Classical Heisenberg spins on the centred rectangular lattice, with J₁, J₂, J₃, J₄ and J₅

The infinite centred rectangular lattice consists of the integer points (x, y) with x + y even, with metric R² = x² + 2y². Each site has a classical unit vector S in three dimensions, and H = Σ J Sᵢ·Sⱼ, counting each pair once, with couplings labelled by symmetry class.

class | R² | example | pairs per site
1 | 3 | (0,0) to (1,1) | 2
2 | 4 | (0,0) to (2,0) | 1
3 | 8 | (0,0) to (0,2) | 1
4 | 11 | (0,0) to (3,1) | 2
5 | 12 | (0,0) to (2,2) | 2

Bound the ground-state energy per site, E₀, for (J₁, J₂, J₃, J₄, J₅) = (12, 3, −9, −2, 8), (8, 3, 8, −3, −7), (5, −1, 1, −1, 1) and (−4, 2, 2, −1, 1).

Decimal bounds are rounded outwards (lower ones down, upper ones up). The field that saturates the spins is rounded up, and gaps come from the printed bounds.

The Luttinger–Tisza method relaxes |S| = 1 on every site to ⟨|S|²⟩ = 1 on average. The energy is then a quadratic form in Fourier modes, so E₀ ≥ min λ(k), where λ is Λ = ½ Σ J e^(ik·r), summed over the separations r. Here k·r = ux + vy.
Λ = 2J₁ cos u cos v + J₂ cos 2u + J₃ cos 2v + 2J₄ cos 3u cos v + 2J₅ cos 2u cos 2v

Symmetric points of the zone give:
k₁ = (0°, 0°): 2J₁ + J₂ + J₃ + 2J₄ + 2J₅
k₂ = (90°, 90°): 2J₅ − J₂ − J₃
k₃ = (0°, 180°): J₂ + J₃ + 2J₅ − 2J₁ − 2J₄

For (12, 3, −9, −2, 8), in terms of each class's mean C = ⟨Sᵢ·Sⱼ⟩, the energy per site is E = 24C₁ + 3C₂ − 9C₃ − 4C₄ + 16C₅ ≥ −56. A squared sum of the spins a, b, c, … of a cluster is never negative, and averaging it over the cluster's symmetry images constrains these means. Brackets give the classes of its pairs. Elaborate squares can do better than simple ones, but are listed only where they match the best bound from λ.
On the straight row a (0,0), b (1,1), c (2,2) [ab, bc in class 1; ac in 5], L₁ = ⟨|a + b + c|²⟩ = 3 + 4C₁ + 2C₅ ≥ 0.
On the triangle a (−2,0), b (0,0), c (1,1) [bc in 1; ab in 2; ac in 4], ⟨|2a + b − c|²⟩ = 6 − 2C₁ + 4C₂ − 4C₄, so L₂ = 3 − C₁ + 2C₂ − 2C₄ ≥ 0.
On (1,−1), (0,0), (3,1) [ab in 1; bc in 4; ac in 5], ⟨|a − b + 2c|²⟩ = 6 − 2C₁ − 4C₄ + 4C₅, so L₃ = 3 − C₁ − 2C₄ + 2C₅ ≥ 0.
On a (0,0), b (2,0), c (1,1), d (0,2) [ac, bc, cd in 1; ab in 2; ad in 3; bd in 5], L₄ = ⟨|a + 2b + c + d|²⟩ = 7 + 8C₁ + 4C₂ + 2C₃ + 4C₅ ≥ 0. So E + 36 = (11/2)L₁ + (1/2)L₂ + (3/2)L₃ + (1/2)L₄ + 10(1 − C₃) ≥ 0.
In floating point, λ = 30, 22, −10 at the symmetric points. A numerical search suggests the line k = (q, 0). Along it, with t = cos q, λ = −16t³ + 38t² + 36t − 28, which is least at t = −0.3817. The least found is −35.3150, at k = (112.4°, 0°). A grid of N steps along each reciprocal period misses at most B(2π/N)²/8, where B sums bounds on Λ's second derivatives in those phases. With B = 132, the grids N = 8, 64, 8192 (refined only where needed, in interval arithmetic) have the least λ = −28.7990, −35.3149, −35.3150, and so prove E₀ ≥ −39.0, −35.48, −35.3151.
Coplanar spins at azimuth k·r on the site at r, with k = (112.4°, 0°), all at polar angle 90° (as whenever none is given), have C = (−0.38107, −0.70957, 1, 0.92186, −0.70957) and E ≤ −35.3149. So −35.3151 ≤ E₀ ≤ −35.3149. Relative to the size of the upper bound, the gaps were 59% (bonds), 1.9% (squares) and 0.00057% (Luttinger–Tisza, all from the grid and rounding). The lower bound used only ⟨|S|²⟩ = 1, so it holds for every mode. The uniform mode has eigenvalue 30, so at magnetization M, E ≥ −35.3151 + 65.3151M², and a field h ≥ 130.64, which adds −hM, saturates the spins.

For (8, 3, 8, −3, −7), E = 16C₁ + 3C₂ + 8C₃ − 6C₄ − 14C₅ ≥ −47.
On the rectangle a (0,0), b (2,0), c (0,2), d (2,2) [ab, cd in 2; ac, bd in 3; ad, bc in 5], ⟨|a − b + c − d|²⟩ = 4 − 4C₂ + 4C₃ − 4C₅, so L₅ = 1 − C₂ + C₃ − C₅ ≥ 0.
On a (−1,−1), b (0,0), c (2,0), d (1,1) [ab, bd, cd in 1; bc in 2; ac in 4; ad in 5], ⟨|b + c + d − a|²⟩ = 4 + 2C₁ + 2C₂ − 2C₄ − 2C₅, so L₆ = 2 + C₁ + C₂ − C₄ − C₅ ≥ 0.
On the rhombus a (1,−1), b (0,0), c (2,0), d (1,1) [ab, ac, bd, cd in 1; bc in 2; ad in 3], ⟨|a + b + c + d|²⟩ = 4 + 8C₁ + 2C₂ + 2C₃, so L₇ = 2 + 4C₁ + C₂ + C₃ ≥ 0. So E + 25 = (11/2)L₅ + 6L₆ + (5/2)L₇ + (5/2)(1 − C₅) ≥ 0.
Here λ = 7, −25, −13 at the symmetric points. The least found is −25, at k₂.
Collinear spins with k = (90°, 90°) have C = (0, −1, −1, 0, 1) and E = −25. So E₀ = −25. The gaps were 88% (bonds) and 0 (squares).

For (5, −1, 1, −1, 1), E = 10C₁ − C₂ + C₃ − 2C₄ + 2C₅ ≥ −16.
On the sites of L₂, L₈ = ⟨|b + c − a|²⟩ = 3 + 2C₁ − 2C₂ − 2C₄ ≥ 0. So E + 8 = L₁ + L₇ + L₈ ≥ 0.
Here λ = 10, 2, −6 at the symmetric points. A numerical search suggests the line k = (q, 180°). Along it, with t = cos q, λ = 8t³ + 2t² − 16t, which is least at t = 0.7374. The least found is −7.5031, at k = (42.5°, 180°). With B = 32, the grids N = 8, 64, 8192 have the least λ = −7.4853, −7.4983, −7.5031, and so prove E₀ ≥ −10.0, −7.537, −7.5032.
Coplanar spins with k = (42.5°, 180°) have C = (−0.73728, 0.08716, 1, 0.60876, 0.08716) and E ≤ −7.5031. So −7.5032 ≤ E₀ ≤ −7.5031. The gaps were 113% (bonds), 6.6% (squares) and 0.0013% (Luttinger–Tisza, all from the grid and rounding).

For (−4, 2, 2, −1, 1), E = −8C₁ + 2C₂ + 2C₃ − 2C₄ + 2C₅ ≥ −16.
On the parallelogram a (0,0), b (4,0), c (−1,1), d (3,1) [ac, bd in 1; ad in 4; ab, cd in a further class 6, with R² = 16; bc in a further class 9′, with R² = 27], ⟨|3a − 3b + c − d|²⟩ = 20 + 12C₁ − 6C₄ − 20C₆ − 6C₉′, so 10 + 6C₁ − 3C₄ − 10C₆ − 3C₉′ ≥ 0. On the parallelogram a (0,0), b (4,0), c (−1,1), d (3,1) [ac, bd in 1; ad in 4; ab, cd in 6; bc in 9′], ⟨|3b + c − 3a − d|²⟩ = 20 − 12C₁ + 6C₄ − 20C₆ + 6C₉′, so 10 − 6C₁ + 3C₄ − 10C₆ + 3C₉′ ≥ 0. On a (0,0), b (2,0), c (−1,1), d (1,1), e (3,1), f (0,2), g (2,2) [ac, ad, bd, be, cf, df, dg, eg in 1; ab, cd, de, fg in 2; af, bg in 3; ae, bc, cg, ef in 4; ag, bf in 5; ce in 6], ⟨|2a + 2b − c − 3d − e + 2f + 2g|²⟩ = 27 − 64C₁ + 28C₂ + 16C₃ − 16C₄ + 16C₅ + 2C₆ ≥ 0. Adding these three with weights 1, 1 and 10 cancels C₆ and C₉′ and leaves 290 − 640C₁ + 280C₂ + 160C₃ − 160C₄ + 160C₅ ≥ 0, or L₉ = 29 − 64C₁ + 28C₂ + 16C₃ − 16C₄ + 16C₅ ≥ 0. So E + 41/8 = (1/8)L₉ + (3/2)(1 − C₂) ≥ 0.
Here λ = −4, −2, 16 at the symmetric points. A numerical search suggests the line k = (0, q). Along it, with t = cos q, λ = 8t² − 10t − 2, which is least at t = 5/8, where it is −41/8. The least found is −41/8, at k = (0°, 51.3°).
Coplanar spins with k = (0°, 51.3°) have C = (0.62524, 1, −0.21814, 0.62524, −0.21814) and E ≤ −5.1249. So −41/8 ≤ E₀ ≤ −5.1249. The gaps were 212% (bonds) and 0.0020% (squares, at the level of rounding).